BH₃⁶⁺ as a chain of two pairs: a lower bound from the local energy of a Jastrow function, built term by term from a shortlist

Two electrons move around these fixed nuclei, with positions (x, y, z) in bohr:
  1: charge 5 at (0, 0, −0.013)
  2: charge 1 at (0, 0, 0.227)
  3: charge 1 at (0, 0, 0.587)
  4: charge 1 at (0, 0, 0.827)
E is the ground-state energy. In atomic units, without the constant repulsion between the nuclei, H = −∇²/2 + V, where ∇ acts on the coordinates of both electrons, u is the distance between them, and V is 1/u plus the sum over electrons and nuclei of −(charge)/(distance). Write Δ for ∇².
A variational calculation with many Gaussians gives −34.906, a little above E (computed). The task is to prove a lower bound without a basis set.

Terms that are alike share a coefficient, and are written as sums:
  Σ is over all the nuclei
  Σ_A is over nucleus 1
  Σ_B is over nucleus 2
  Σ_C is over nucleus 3
  Σ_D is over nucleus 4
  Σ_K is over the pair (1, 2), 0.24 apart
  Σ_L is over the pair (3, 4), 0.24 apart
  Σ_M is over the pair (2, 3), 0.36 apart
Inside a sum, a is an electron's distance from the first nucleus and b from the second. So |∇a| = 1 and Δa = 2/a, and c = ∇a·∇b is the cosine of the angle between the directions to the two nuclei. Also r² = x² + y² + z². A term for one electron stands for its sum over both.
Terms for both electrons depend on u and, inside a sum, on the electrons' distances a₁ and a₂ from the nucleus, on Hylleraas's coordinates s = a₁ + a₂ and t = a₁ − a₂, and on the scalar product h of their positions measured from it. In those terms p = a₁a₂, and c is instead h/p, the cosine of the angle between the electrons. Then
  |∇s|² = 2, |∇t|² = 2, |∇u|² = 2, |∇h|² = (s² + t²)/2, ∇s·∇t = 0, ∇s·∇u = s(1 − c)/u, ∇s·∇h = sc, ∇t·∇u = t(1 + c)/u, ∇t·∇h = −tc, ∇u·∇h = −u, Δs = 2s/p, Δt = −2t/p, Δu = 4/u, Δh = 0.

The local energy of φ = exp(−S) is
  W = Hφ/φ = V + ΔS/2 − |∇S|²/2.
For any state ψ, integration by parts gives ⟨ψ|H − W|ψ⟩ = ∫|∇ψ − ψ∇φ/φ|²/2 ≥ 0, so E ≥ inf W (Barta's inequality). Here S must be finite inside the region. It may have cusps, but no kink across a surface, which would add a delta function to W. W is concave in the coefficients of S, so optimizing them is a convex problem with one constraint for each configuration, and only a few constraints are active. Adding a multiple of f to S changes W at the rate Δf/2 − ∇S·∇f. It can raise the best bound by at most its coefficient times the sum of these rates, weighted by the active constraints' Lagrange multipliers. Limits are for ε → 0⁺. Where W diverges, the constraint is that its leading coefficient is not negative, and the rates are those of that coefficient. The rates use the printed coefficients. Multipliers and optimized values are only computed. The multipliers add up to 1, apart from those where W diverges, and negligible ones are left out. “Proved” means that W ≥ the bound was verified for all configurations by interval arithmetic on boxes, with 1/r as a coordinate far away, and with each pole bounded through its coefficient. In six dimensions that is costly, so only the last S is proved. To keep it affordable, the optimization holds the coefficient of each pole at a nucleus above 0.06, and that of 1/u above 0.15. The proved bound is rounded down, and the gaps and the final percentage come from the printed energies.

Start with S = α Σ_A(a) + β Σ_B(a) + γ Σ_C(a) + δ Σ_D(a), a product of orbitals on all the nuclei. W's poles at the nuclei must not be negative, so α ≥ 5, β ≥ 1, γ ≥ 1 and δ ≥ 1. But far away all the ∇a are parallel, so |∇S|² tends to at least 128, and the best bound is only −64. S needs each cusp only near its own nucleus.

The first new term comes from a scan of logarithms and reciprocals of sums over the nuclei, with constants sized from the charges and the variational calculation. Every candidate in turn is added, with all the coefficients roughly optimized, and one is picked by how much of the gap to the computed E it closes, with a penalty for its length. The other candidates shown are sampled afterwards, favouring those that gain, but leaving out any that beat it or nearly tie.

Round 1. About 220 candidates are tried for a term ηf, including these:
  f = ln(Σ_A(exp(−6a)) + 0.7 Σ_B(exp(−6a)) + Σ_C(exp(−6a)) + Σ_D(exp(−6a))).
  f = ln(5 Σ_A(exp(−4a)) + Σ_B(exp(−4a)) + Σ_C(exp(−4a)) + Σ_D(exp(−4a))).
  f = ln(Σ_A(exp(−2.5a)) + Σ_B(exp(−2.5a)) + Σ_C(exp(−2.5a)) + 0.7 Σ_D(exp(−2.5a))).
With all the coefficients optimized again:
  f | best η | bound
  ln(Σ_A(exp(−6a)) + 0.7 Σ_B(exp(−6a)) + Σ_C(exp(−6a)) + Σ_D(exp(−6a))) | −0.27 | −37.2
  ln(5 Σ_A(exp(−4a)) + Σ_B(exp(−4a)) + Σ_C(exp(−4a)) + Σ_D(exp(−4a))) | −0.74 | −36.7
  ln(Σ_A(exp(−2.5a)) + Σ_B(exp(−2.5a)) + Σ_C(exp(−2.5a)) + 0.7 Σ_D(exp(−2.5a))) | −1.3 | −37.2
Keep ln(5 Σ_A(exp(−4a)) + Σ_B(exp(−4a)) + Σ_C(exp(−4a)) + Σ_D(exp(−4a))), so that S = α Σ_A(a) + β Σ_B(a) + γ Σ_C(a) + δ Σ_D(a) + η ln(5 Σ_A(exp(−4a)) + Σ_B(exp(−4a)) + Σ_C(exp(−4a)) + Σ_D(exp(−4a))).
Refined further, the optimum has η ≈ −0.738, δ ≈ 0.292, γ ≈ −0.0682, β ≈ 0.149 and α ≈ 2.38, and before rounding gives inf W ≈ −36.75 (computed), which leaves a gap of 1.8 to the computed E.
At the optimum, the active constraints are:
  (1) electron 1 at (−0.16, 0, 0.15), 0.18 from nucleus 2; electron 2 at (0.48, 0, −0.03), 0.48 from nucleus 1; u ≈ 0.66: multiplier 0.81
  (2) electron 1 at (−0.03, 0, −0.1), 0.092 from nucleus 1; electron 2 at (0.65, 0, 0.22), 0.65 from nucleus 2; u ≈ 0.75: multiplier 0.1
  (3) electron 1 at (0, 0, 0.32), 0.093 from nucleus 2; electron 2 at (0, 0, −0.17), 0.16 from nucleus 1; u ≈ 0.49: multiplier 0.08
  (4) electron 1 at (−0.15, 0, 0.2), 0.15 from nucleus 2; electron 2 at (0.19, 0, −0.25), 0.30 from nucleus 1; u ≈ 0.56: multiplier 0.01
  (5) electron 1 at (ε, 0, −0.013), on nucleus 1; electron 2 at (1.02, 0, 1.31), 1.1 from nucleus 4; u ≈ 1.7: εW → α − 3.63η − 5 (to three digits), multiplier 2.7
  (6) electron 1 at (ε, 0, 0.227), on nucleus 2; electron 2 at (4.5, 0, −0.4), 4.5 from nuclei 1 and 2; u ≈ 4.5: εW → β − 1.23η − 1 (to three digits), multiplier 0.32

Later terms often gain nothing until others are there, so a larger search, which is not shown, first makes a shortlist. From about 320 simple terms, sized in the same way, it adds many to S, picking each to reduce the mean square of W's shortfall below a goal near the computed E. It then drops the least useful of them until eight are left, and repeats the adding and dropping twice more.
The later rounds go back to the S of round 1, and only decide in what order to add these terms, and when to stop. Each optimizes roughly with every unused one, then fully with the three that look best, and keeps the best of those. Their pairs are tried too, and the best pair is kept instead if it does clearly better and none of the three gains much alone. Only then are the pairs shown, without near-ties. A few other terms are drawn at random for comparison. They are never kept, and are left out if they nearly tie with the best of the three, or beat it.

Round 2. The shortlist has eight candidates for a term ζf, and these look best:
  f = Σ(h/(0.2 + s)²), Δf = Σ(−4hs/(p(0.2 + s)³) − 4sc/(0.2 + s)³ + 12h/(0.2 + s)⁴).
  f = ln(0.5 + u), Δf = 4/(u(0.5 + u)) − 2/(0.5 + u)².
  f = Σ_K((a − b)²), Δf = Σ_K(12 − 4a/b − 4b/a − 4c).
Others, for comparison:
  f = Σ_B(t⁴/(1 + s)⁴), Δf = Σ_B(24t²/(1 + s)⁴ − 8t⁴/(p(1 + s)⁴) − 8st⁴/(p(1 + s)⁵) + 40t⁴/(1 + s)⁶).
  f = Σ_B(h/(0.2 + s)), Δf = Σ_B(−2hs/(p(0.2 + s)²) − 2sc/(0.2 + s)² + 4h/(0.2 + s)³).
With all the coefficients optimized again:
  f | rates at (1), (2), (3), (4), (5), (6) | weighted sum | best ζ | bound
  Σ(h/(0.2 + s)²) | 11, 5.7, 14, 9.4, 0, 0 | 11 | 0.026 | −36.52
  ln(0.5 + u) | −6.7, −5.8, −6.8, −7.0, 0, 0 | −6.6 | −0.14 | −36.29
  Σ_K((a − b)²) | 1.2, −3.5, −5.6, −0.17, −0.48, −0.48 | −1.3 | −0.21 | −36.56
  Σ_B(t⁴/(1 + s)⁴) | 0.052, 0.083, 0.00092, 0.041, 0, −0.72 | −0.18 | no gain (meaning under about 1% of what is left to gain)
  Σ_B(h/(0.2 + s)) | 4.0, 1.3, 4.2, 3.0, 0, 0 | 3.7 | 0.060 | −36.57
Keep ln(0.5 + u), so that S = α Σ_A(a) + β Σ_B(a) + γ Σ_C(a) + δ Σ_D(a) + η ln(5 Σ_A(exp(−4a)) + Σ_B(exp(−4a)) + Σ_C(exp(−4a)) + Σ_D(exp(−4a))) + ζ ln(0.5 + u).
Refined further, the optimum has ζ ≈ −0.137, η ≈ −0.704, δ ≈ 0.335, γ ≈ −0.191, β ≈ 0.217 and α ≈ 2.5, and before rounding gives inf W ≈ −36.29 (computed), which leaves a gap of 1.4.
At the optimum, the active constraints are:
  (1) electron 1 at (0.14, 0, 0.13), 0.17 from nucleus 2; electron 2 at (0.9, 0, 0.27), 0.90 from nucleus 2; u ≈ 0.77: multiplier 0.84
  (2) electron 1 at (0, 0, 0.34), 0.11 from nucleus 2; electron 2 at (0, 0, −0.17), 0.16 from nucleus 1; u ≈ 0.51: multiplier 0.09
  (3) electron 1 at (0, 0, −0.09), 0.077 from nucleus 1; electron 2 at (0, 0, −0.89), 0.88 from nucleus 1; u ≈ 0.80: multiplier 0.04
  (4) electron 1 at (0, 0, 0.32), 0.093 from nucleus 2; electron 2 at (0, 0, 2.2), 1.4 from nucleus 4; u ≈ 1.9: multiplier 0.03
  (5) electron 1 at (ε, 0, −0.013), on nucleus 1; electron 2 at (0.64, 0, −1.61), 1.7 from nucleus 1; u ≈ 1.7: εW → α − 3.63η − 5 (to three digits), multiplier 3.4

Round 3. The shortlist has seven candidates for a term κf, and these look best:
  f = Σ_A(t²/(0.3 + u)), Δf = Σ_A(4/(0.3 + u) − 4t²/(p(0.3 + u)) − 4t²(2 + c)/(u(0.3 + u)²) + 4t²/(0.3 + u)³).
  f = Σ(h/(0.2 + s)²).
  f = Σ_A(√(0.2 + a²)), Δf = Σ_A(3/√(0.2 + a²) − a²/((0.2 + a²)√(0.2 + a²))).
Others, for comparison:
  f = Σ_A(1/((0.1 + a₁²)(0.1 + a₂²))).
  f = Σ_A(ln(0.05 + a)), Δf = Σ_A(2/(a(0.05 + a)) − 1/(0.05 + a)²).
  f = ln(Σ_A(exp(−5a)) + Σ_B(exp(−5a)) + Σ_C(exp(−5a)) + 30 Σ_D(exp(−5a))).
With all the coefficients optimized again:
  f | rates at (1), (2), (3), (4), (5) | weighted sum | best κ | bound
  Σ_A(t²/(0.3 + u)) | −6.7, 2.0, −18, −6.4, −1.7 | −12 | −0.096 | −35.88
  Σ(h/(0.2 + s)²) | −8.1, 13, −9.2, −4.4, 0 | −6.1 | −0.046 | −36.07
  Σ_A(√(0.2 + a²)) | −2.8, 1.0, −1.6, −5.3, 0 | −2.5 | −0.16 | −36.13
  Σ_A(1/((0.1 + a₁²)(0.1 + a₂²))) | 78, 190, −64, 14, 0 | 80 | 0.00078 | −36.26
  Σ_A(ln(0.05 + a)) | −11, −14, 20, −9.4, 20 | 58 | 0.0018 | −36.22
  ln(Σ_A(exp(−5a)) + Σ_B(exp(−5a)) + Σ_C(exp(−5a)) + 30 Σ_D(exp(−5a))) | 9.0, −14, 12, 3.2, −2.8 | −2.6 | −0.022 | −36.26
Keep Σ_A(t²/(0.3 + u)), so that S = α Σ_A(a) + β Σ_B(a) + γ Σ_C(a) + δ Σ_D(a) + η ln(5 Σ_A(exp(−4a)) + Σ_B(exp(−4a)) + Σ_C(exp(−4a)) + Σ_D(exp(−4a))) + ζ ln(0.5 + u) + κ Σ_A(t²/(0.3 + u)).
Refined further, the optimum has κ ≈ −0.0955, ζ ≈ −0.172, η ≈ −0.742, δ ≈ 0.298, γ ≈ −0.0794, β ≈ 0.153 and α ≈ 2.37, and before rounding gives inf W ≈ −35.88 (computed), which leaves a gap of 0.97.
At the optimum, the active constraints are:
  (1) electron 1 at (0.12, 0, 0.17), 0.13 from nucleus 2; electron 2 at (0.56, 0, 0.09), 0.57 from nucleus 1; u ≈ 0.45: multiplier 0.53
  (2) electron 1 at (−0.22, 0, 0.14), 0.24 from nucleus 2; electron 2 at (0.9/ε, 0, −0.4/ε), far away: multiplier 0.29
  (3) electron 1 at (0.13, 0, 0.23), 0.13 from nucleus 2; electron 2 at (0.12, 0, −0.18), 0.21 from nucleus 1; u ≈ 0.41: multiplier 0.18
  (4) electron 1 at (ε², 0, −0.013), on nucleus 1; electron 2 at (0.6ε, 0, −0.013 − 0.8ε), on nucleus 1; u → 0: ε²W → α − 3.63η − 5 (to three digits), multiplier 4

Round 4. The shortlist has six candidates for a term νf, and these look best:
  f = Σ_A(√(0.2 + a²)).
  f = Σ_A(ln(0.2 + s)), Δf = Σ_A(2s/(p(0.2 + s)) − 2/(0.2 + s)²).
  f = Σ_K((a − b)²).
Others, for comparison:
  f = Σ_D(a²/(0.5 + a)), Δf = Σ_D(6/(0.5 + a) − 6a/(0.5 + a)² + 2a²/(0.5 + a)³).
  f = Σ_C(ln(0.05 + a)), Δf = Σ_C(2/(a(0.05 + a)) − 1/(0.05 + a)²).
With all the coefficients optimized again:
  f | rates at (1), (2), (3), (4) | weighted sum | best ν | bound
  Σ_A(√(0.2 + a²)) | −1.5, −5.6, 1.0, 0 | −2.2 | −0.030 | −35.83
  Σ_A(ln(0.2 + s)) | −4.3, 0, −3.8, 5.0 | 17 | 0.0094 | −35.80
  Σ_K((a − b)²) | 0.95, 0.77, −1.3, −0.48 | −1.4 | −0.40 | −35.57
  Σ_D(a²/(0.5 + a)) | 1.8, −3.9, −0.067, 0 | −0.19 | −0.25 | −35.85
  Σ_C(ln(0.05 + a)) | 2.9, 1.6, 2.5, 0 | 2.5 | 0.022 | −35.85
Keep Σ_K((a − b)²), so that S = α Σ_A(a) + β Σ_B(a) + γ Σ_C(a) + δ Σ_D(a) + η ln(5 Σ_A(exp(−4a)) + Σ_B(exp(−4a)) + Σ_C(exp(−4a)) + Σ_D(exp(−4a))) + ζ ln(0.5 + u) + κ Σ_A(t²/(0.3 + u)) + ν Σ_K((a − b)²).
Refined further, the optimum has ν ≈ −0.402, κ ≈ −0.129, ζ ≈ −0.173, η ≈ −0.462, δ ≈ 0.151, γ ≈ 0.168, β ≈ 0.297 and α ≈ 3.19, and before rounding gives inf W ≈ −35.57 (computed), which leaves a gap of 0.66.
At the optimum, the active constraints with the largest multipliers, apart from those where W diverges, are:
  (1) electron 1 at (0.15, 0, −0.02), 0.15 from nucleus 1; electron 2 at (0.36, 0, 0.27), 0.36 from nucleus 2; u ≈ 0.36: multiplier 0.559
  (2) electron 1 at (−0.18, 0, 0.06), 0.19 from nucleus 1; electron 2 at (0.18, 0, 0.06), 0.19 from nucleus 1; u ≈ 0.36: multiplier 0.31
  (3) electron 1 at (0.25, 0, −0.07), 0.26 from nucleus 1; electron 2 at (−0.9/ε, 0, 0.3/ε), far away: multiplier 0.13
  (4) electron 1 at (0, 0, 0.65), 0.063 from nucleus 3; electron 2 at (0.17, 0, 0.02), 0.17 from nucleus 1; u ≈ 0.65: multiplier 0.001

Round 5. The shortlist has five candidates for a term τf, and these look best:
  f = Σ_L(1/(0.2 + ab)), Δf = Σ_L(−2a/(b(0.2 + ab)²) − 2b/(a(0.2 + ab)²) − 2c/(0.2 + ab)² + 2a²/(0.2 + ab)³ + 2b²/(0.2 + ab)³ + 4abc/(0.2 + ab)³).
  f = Σ(h/(0.2 + s)²).
  f = Σ_A(ln(0.2 + s)).
Others, for comparison:
  f = Σ_M(b/(0.05 + a)), Δf = Σ_M(2/(b(0.05 + a)) − 2b/(a(0.05 + a)²) − 2c/(0.05 + a)² + 2b/(0.05 + a)³).
  f = ln(Σ_A(exp(−4a)) + Σ_B(exp(−4a)) + Σ_C(exp(−4a)) + 10 Σ_D(exp(−4a))).
With all the coefficients optimized again:
  f | best τ | bound
  Σ_L(1/(0.2 + ab)) | 0.013 | −35.54
  Σ(h/(0.2 + s)²) | −0.021 | −35.55
  Σ_A(ln(0.2 + s)) | 0.0048 | −35.56
  Σ_M(b/(0.05 + a)) | −0.00021 | −35.55
  ln(Σ_A(exp(−4a)) + Σ_B(exp(−4a)) + Σ_C(exp(−4a)) + 10 Σ_D(exp(−4a))) | 0.010 | −35.56
Some pairs, as τf + ξg:
  f | g | best τ, ξ | bound
  Σ_L(1/(0.2 + ab)) | Σ(h/(0.2 + s)²) | 0.0093, −0.014 | −35.54
  Σ_L(1/(0.2 + ab)) | Σ_A(ln(0.2 + s)) | 0.021, 0.013 | −35.49
  Σ(h/(0.2 + s)²) | Σ_A(ln(0.2 + s)) | −0.023, 0.0098 | −35.51
Keep Σ_L(1/(0.2 + ab)) and Σ_A(ln(0.2 + s)), so that S = α Σ_A(a) + β Σ_B(a) + γ Σ_C(a) + δ Σ_D(a) + η ln(5 Σ_A(exp(−4a)) + Σ_B(exp(−4a)) + Σ_C(exp(−4a)) + Σ_D(exp(−4a))) + ζ ln(0.5 + u) + κ Σ_A(t²/(0.3 + u)) + ν Σ_K((a − b)²) + τ Σ_L(1/(0.2 + ab)) + ξ Σ_A(ln(0.2 + s)).
Refined further, the optimum has ξ ≈ 0.0119, τ ≈ 0.0204, ν ≈ −0.379, κ ≈ −0.117, ζ ≈ −0.165, η ≈ −0.468, δ ≈ 0.0578, γ ≈ 0.312, β ≈ 0.301 and α ≈ 3.12, and before rounding gives inf W ≈ −35.49 (computed), which leaves a gap of 0.58.
At the optimum, the active constraints are:
  (1) electron 1 at (0.131, 0, −0.027), 0.13 from nucleus 1; electron 2 at (0.261, 0, 0.316), 0.28 from nucleus 2; u ≈ 0.37: multiplier 0.58
  (2) electron 1 at (0.092, 0, 0.138), 0.13 from nucleus 2; electron 2 at (0.083, 0.001, −0.168), 0.18 from nucleus 1; u ≈ 0.31: multiplier 0.28
  (3) electron 1 at (−0.01, 0, −0.23), 0.22 from nucleus 1; electron 2 at (0, 0, 1/ε), far away: multiplier 0.12
  (4) electron 1 at (0, 0, 0.68), 0.093 from nucleus 3; electron 2 at (0.15, 0, 0.01), 0.15 from nucleus 1; u ≈ 0.69: multiplier 0.02
  (5) electron 1 at (ε, 0, 0.227), on nucleus 2; electron 2 at (0.13, 0, −0.06), 0.14 from nucleus 1; u ≈ 0.32: εW → β − 1.23η − 0.48ν − 1 (to three digits), multiplier 0.12
  (6) electron 1 at (ε², 0, −0.013), on nucleus 1; electron 2 at (0.9ε, 0, −0.013 − 0.5ε), on nucleus 1; u → 0: ε²W → α − 3.63η − 0.48ν + 5ξ − 5 (to three digits), multiplier 0.17

Round 6. The shortlist has three candidates for a term θf:
  f = Σ_A(√(0.2 + a²)).
  f = Σ(h/(0.2 + s)²).
  f = Σ_B(h/(1 + s)), Δf = Σ_B(−2hs/(p(1 + s)²) − 2sc/(1 + s)² + 4h/(1 + s)³).
Others, for comparison:
  f = Σ_A(t²u/(1 + s)²), Δf = Σ_A(4t²(2 + c)/(u(1 + s)²) + 4u/(1 + s)² − 4t²u/(p(1 + s)²) + 4st²(c − 1)/(u(1 + s)³) − 4st²u/(p(1 + s)³) + 12t²u/(1 + s)⁴).
  f = Σ(t²/(0.2 + s + u)), Δf = Σ(4/(0.2 + s + u) − 4t²/(p(0.2 + s + u)) − 4t²(2 + c)/(u(0.2 + s + u)²) − 2st²/(p(0.2 + s + u)²) + 4st²(1 − c)/(u(0.2 + s + u)³) + 8t²/(0.2 + s + u)³).
With all the coefficients optimized again:
  f | rates at (1), (2), (3), (4), (5), (6) | weighted sum | best θ | bound
  Σ_A(√(0.2 + a²)) | 0.66, 2.5, −5.3, −0.64, 0, 0 | 0.43 | 0.30 | −35.42
  Σ(h/(0.2 + s)²) | −7.1, 0.54, 0, 6.6, 0, 0 | −3.8 | −0.022 | −35.44
  Σ_B(h/(1 + s)) | −0.70, −0.12, 6.0, 0.61, 0, 0 | 0.29 | no gain
  Σ_A(t²u/(1 + s)²) | 0.30, 0.34, −6.0, −0.30, 0, 0 | −0.46 | no gain
  Σ(t²/(0.2 + s + u)) | 0.870, −5.48, 13.6, −11.4, −0.903, 0 | 0.27 | no gain
Keep Σ_A(√(0.2 + a²)), so that S = α Σ_A(a) + β Σ_B(a) + γ Σ_C(a) + δ Σ_D(a) + η ln(5 Σ_A(exp(−4a)) + Σ_B(exp(−4a)) + Σ_C(exp(−4a)) + Σ_D(exp(−4a))) + ζ ln(0.5 + u) + κ Σ_A(t²/(0.3 + u)) + ν Σ_K((a − b)²) + τ Σ_L(1/(0.2 + ab)) + ξ Σ_A(ln(0.2 + s)) + θ Σ_A(√(0.2 + a²)).
Refined further, the optimum has θ ≈ 0.296, ξ ≈ 0.105, τ ≈ 0.0171, ν ≈ −0.388, κ ≈ −0.16, ζ ≈ −0.168, η ≈ −0.466, δ ≈ 0.099, γ ≈ 0.263, β ≈ 0.298 and α ≈ 2.87, and before rounding gives inf W ≈ −35.42 (computed), which leaves a gap of 0.51.
At the optimum, the active constraints with the largest multipliers, apart from those where W diverges, are:
  (1) electron 1 at (0.112, 0.001, −0.042), 0.12 from nucleus 1; electron 2 at (0.258, 0, 0.304), 0.27 from nucleus 2; u ≈ 0.38: multiplier 0.61
  (2) electron 1 at (0.077, 0, 0.13), 0.12 from nucleus 2; electron 2 at (0.135, 0, −0.151), 0.19 from nucleus 1; u ≈ 0.29: multiplier 0.23
  (3) electron 1 at (0.61, 0, −0.04), 0.61 from nucleus 1; electron 2 at (−1/ε, 0, 0.1/ε), far away: multiplier 0.13
  (4) electron 1 at (0, 0, 0.66), 0.073 from nucleus 3; electron 2 at (0.12, 0, −0.02), 0.12 from nucleus 1; u ≈ 0.69: multiplier 0.02

Round 7. The shortlist has two candidates for a term ωf:
  f = Σ(h/(0.2 + s)²).
  f = Σ_B(h/(1 + s)).
Others, for comparison:
  f = ln(Σ_A(exp(−6a)) + Σ_B(exp(−6a)) + Σ_C(exp(−6a)) + 0.2 Σ_D(exp(−6a))).
  f = ln(Σ_A(exp(−6a)) + Σ_B(exp(−6a)) + Σ_C(exp(−6a)) + 0.03 Σ_D(exp(−6a))).
With all the coefficients optimized again:
  f | best ω | bound
  Σ(h/(0.2 + s)²) | −0.016 | −35.37
  Σ_B(h/(1 + s)) | 0.14 | −35.38
  ln(Σ_A(exp(−6a)) + Σ_B(exp(−6a)) + Σ_C(exp(−6a)) + 0.2 Σ_D(exp(−6a))) | no gain
  ln(Σ_A(exp(−6a)) + Σ_B(exp(−6a)) + Σ_C(exp(−6a)) + 0.03 Σ_D(exp(−6a))) | no gain
One pair, as ωf + σg:
  f | g | best ω, σ | bound
  Σ(h/(0.2 + s)²) | Σ_B(h/(1 + s)) | −0.033, 0.15 | −35.26
Keep Σ(h/(0.2 + s)²) and Σ_B(h/(1 + s)), so that S = α Σ_A(a) + β Σ_B(a) + γ Σ_C(a) + δ Σ_D(a) + η ln(5 Σ_A(exp(−4a)) + Σ_B(exp(−4a)) + Σ_C(exp(−4a)) + Σ_D(exp(−4a))) + ζ ln(0.5 + u) + κ Σ_A(t²/(0.3 + u)) + ν Σ_K((a − b)²) + τ Σ_L(1/(0.2 + ab)) + ξ Σ_A(ln(0.2 + s)) + θ Σ_A(√(0.2 + a²)) + ω Σ(h/(0.2 + s)²) + σ Σ_B(h/(1 + s)).
Refined further, the optimum has σ ≈ 0.146, ω ≈ −0.0334, θ ≈ 0.403, ξ ≈ 0.112, τ ≈ 0.0168, ν ≈ −0.358, κ ≈ −0.186, ζ ≈ −0.209, η ≈ −0.477, δ ≈ 0.0932, γ ≈ 0.252, β ≈ 0.299 and α ≈ 2.78, and before rounding gives inf W ≈ −35.26 (computed), which leaves a gap of 0.35.

With the coefficients rounded one at a time, optimizing the rest again, and with room left for the interval arithmetic,
  S = 2.778 Σ_A(a) + 0.3 Σ_B(a) + 0.27 Σ_C(a) + 0.07 Σ_D(a) − 0.48 ln(5 Σ_A(exp(−4a)) + Σ_B(exp(−4a)) + Σ_C(exp(−4a)) + Σ_D(exp(−4a))) − 0.21 ln(0.5 + u) − 0.19 Σ_A(t²/(0.3 + u)) − 0.35 Σ_K((a − b)²) + 0.017 Σ_L(1/(0.2 + ab)) + 0.11 Σ_A(ln(0.2 + s)) + 0.4 Σ_A(√(0.2 + a²)) − 0.034 Σ(h/(0.2 + s)²) + 0.15 Σ_B(h/(1 + s))
is proved to give E ≥ −35.33. Less room was tried first, but a trial run of the proof failed or looked too costly. Without the electrons' repulsion the energy would be −38.08 (computed), so the bound recovers about 87% of what the repulsion adds.